Delsarte–Yudin and Cohn–Woo three-point bounds for 66 particles on the sphere S⁶ with the Coulomb repulsion 1/r

N = 66 classical particles lie on the unit sphere in ℝ⁷, and r is the chord between two. The energy E sums 1/r over all 2145 pairs, and E₀ is its minimum.

Bounds are rounded outwards (lower ones down, upper ones up). The percentages that pairs and triples leave or close come from the printed bounds.

With t = x·y = 1 − r²/2, a pair has f(t) = 1/(2 − 2t)^(1/2). The zonal polynomials of S⁶ are P₁ = t, P₂ = (7t² − 1)/6, P₃ = (3t³ − t)/2, P₄ = (33t⁴ − 18t² + 1)/16, P₅ = (143t⁵ − 110t³ + 15t)/48, P₆ = (143t⁶ − 143t⁴ + 33t² − 1)/32, … By the addition theorem, each structure factor S_k = 1 + (1/33) Σ_pairs P_k(t) is a sum of squares. For h = Σ c_k P_k,
E = 2178 c₀ − 33 h(1) + Σ_pairs (f − h) + 33 Σ_(k≥1) c_k S_k,
so E₀ ≥ 2178 c₀ − 33 h(1) if h ≤ f and c₁, c₂, … ≥ 0.

Where should h touch f? The uniform moments are ⟨t^j⟩ = 0, 1/7, 0, 1/21, 0, 5/231, … If S₁ to S_m vanished, a particle's 65 partners would have Σ t^j = 66⟨t^j⟩ − 1 = −1, 59/7, −1, 15/7, −1, 3/7, … up to j = m. Rule m, the Gauss or Radau quadrature for these sums, puts w partners at each root t of a polynomial. As f's derivatives are nonnegative, its Hermite interpolant there is an h ≤ f. Each has c_k ≥ 0, and proves E₀ ≥ 33 Σ w f. The last column is the rule's own 1 + Σ w P_(m+1)(t), which no real configuration can make negative. All entries are calculated from the unrounded t and w.
m | polynomial | t (w) | f(t) | lower bound | S_(m+1)
1 | 65t + 1 | −0.015 (65) | 0.7017 | 1505.2 | −9.8
2 | (t + 1)(112t − 13) | −1 (7.66), 0.116 (57.34) | 0.5000, 0.7521 | 1549.5 | −9.8
3 | 203t² + 21t − 26 | −0.413 (29.23), 0.310 (35.77) | 0.5948, 0.8512 | 1578.43 | −2.0
4 | (t + 1)(117t² − 5t − 13) | −1 (1.34), −0.313 (33.36), 0.355 (30.3) | 0.5000, 0.6172, 0.8807 | 1582.20 | −0.80
5 | 93t³ + 63t² − 17t − 7 | −0.788 (3.8), −0.259 (32.81), 0.369 (28.38) | 0.5288, 0.6303, 0.8904 | 1582.865 | 2.5
At m = 6, the rule has a root outside (−1, 1). Rule 5 has S₇ = 2.1, S₈ = −0.28, S₉ = 0.59, S₁₀ = 1.4, S₁₁ = 1.1. Imposing S_k ≥ 0 up to k = 20 gives 1582.880.

For an explicit h of degree 5, round the nodes to −0.8, −0.8, −0.3, −0.3, 0.4, 0.4 (doubled where h is tangent). Calculated unrounded and shown to 6 decimals, f's divided differences are
order 0: 0.527046, 0.527046, 0.620174, 0.620174, 0.912871, 0.912871
order 1: 0.146402, 0.186255, 0.238528, 0.418139, 0.760726
order 2: 0.079706, 0.104547, 0.256587, 0.48941
order 3: 0.049682, 0.1267, 0.332605
order 4: 0.064181, 0.171587
order 5: 0.089505
h = 0.527046 + 0.146402(t + 0.8) + 0.079706(t + 0.8)² + 0.049682(t + 0.8)²(t + 0.3) + 0.064181(t + 0.8)²(t + 0.3)² + 0.089505(t + 0.8)²(t + 0.3)²(t − 0.4)
= 0.706353 + 0.349715t + 0.269322t² + 0.26338t³ + 0.225291t⁴ + 0.089505t⁵
= 0.755556 + 0.45107 P₁ + 0.336178 P₂ + 0.221487 P₃ + 0.109232 P₄ + 0.030044 P₅.
Here f − h = (t + 0.8)²(t + 0.3)²(t − 0.4)² f⁽⁶⁾(ξ)/720 ≥ 0, h(1) = 1.90357 and E₀ ≥ 1582.78.

Could real particles follow rule 5? Call its shells A, B, C. The polynomials ℓ_a = Σ ℓ_ak P_k that are 1 on shell a and 0 on the others are 0.0773 − 0.1807 P₁ + 1.3982 P₂, 0.4458 − 1.2595 P₁ − 2.5776 P₂, 0.477 + 1.4402 P₁ + 1.1793 P₂. Sums of their products would be uniform averages, so a pair in shell c, at t, would carry 66 Σ ℓ_ak ℓ_bk P_k(t)/n_k − ℓ_a(1)δ_bc − ℓ_b(1)δ_ac triangles with the other sides a and b, where n_k = 1, 7, 27 counts harmonics. The table uses the unrounded t and ℓ, and takes each triangle on one of its sides.
ab on c | Gram determinant | count
AA on A | −1.843 | 0.229
AB on A | −0.631 | −0.944
AC on A | 0.08 | 3.519
BB on A | 0.14 | 10.39
BC on A | 0.326 | 23.367
CC on A | −0.109 | 1.498
BB on B | 0.765 | 14.591
BC on B | 0.779 | 16.018
CC on B | 0.59 | 9.656
CC on C | 0.692 | 16.019
The count is negative for AB on A. The count is positive, although a negative determinant forbids the triangle, for AA on A and CC on A.

For three distinct particles x, y, z let u = x·y, v = x·z, p = y·z − uv and q = (1 − u²)(1 − v²). The zonal polynomials of the azimuths about x become Q₀ = 1, Q₁ = p, Q₂ = (6p² − q)/5, Q₃ = (8p³ − 3pq)/5, Q₄ = (80p⁴ − 48p²q + 3q²)/35, Q₅ = (24p⁵ − 20p³q + 3pq²)/7, … Averaged over triples, M_k[i, j] = 64⟨u^i v^j Q_k⟩ + ⟨u^(i+j) (1 − u²)^k⟩ is positive semidefinite, by the same addition theorem, and the Gram determinant requires q ≥ p². A semidefinite program adds this up to total degree D, and interval arithmetic verifies its bound.
D | moments | nearest shells t (w) with w > 0.06, uncertified | lower bound | seconds
10 | 66 | −1 (0.4), −0.85 (1.2), −0.51 (7.6), −0.21 (28), 0.37 (27.7) | 1583.009 | 0.8
12 | 101 | …, −0.92 (1.1), −0.5 (9.6), −0.21 (25.5), 0.19 (3), 0.38 (25.6) | 1583.113 | 1.1
14 | 146 | …, −0.53 (5.2), −0.35 (14.7), −0.13 (16.5), 0.3 (5.9), 0.39 (21.4) | 1583.156 | 7.6
16 | 203 | …, −0.43 (12.2), −0.25 (14.4), −0.04 (10.1), 0.37 (23.4), 0.45 (2.9) | 1583.233 | 26

The best of 1000 numerical descents has, numerically, 19 kinds of site, with t from −1 to 0.505. Its verified energy gives 1583.233 ≤ E₀ ≤ 1583.485. Random positions average 1634.29, so the correlation energy (the amount that the upper bound saves) is 50.81. Pairs alone leave 1.2% of the correlation energy. Triples close 21.3% of that at D = 10, 38.5% at D = 12, 45.6% at D = 14 and 58.3% at D = 16, leaving 0.50%.

At D = 12 the gain over pairs (uncertified) falls to 81% without M₀, 40% without M₁, 47% without M₂ and 73% without M₃. It stays above 95% without any one of q ≥ p², M₄ and M₅. These tests don't cover the other constraints. At D = 16, S₁ to S₉ are 0, 0.00034, 0, 0.0012, 0.070, 2.9, 0.83, 1.0, 0.20 in the relaxed optimum (where 0 means under 10⁻⁴) and 0, 6.5×10⁻⁵, 0, 0.0072, 0, 3.4, 0, 1.5, 0 in the trial. On the trial, the certificate's slack comes from penalized triangles (56%), M₄ (19%), M₃ (14%) and smaller terms (11%). No pair's slack can exceed the gap, so interval bounds on it show that a ground state has every r ≥ 0.31.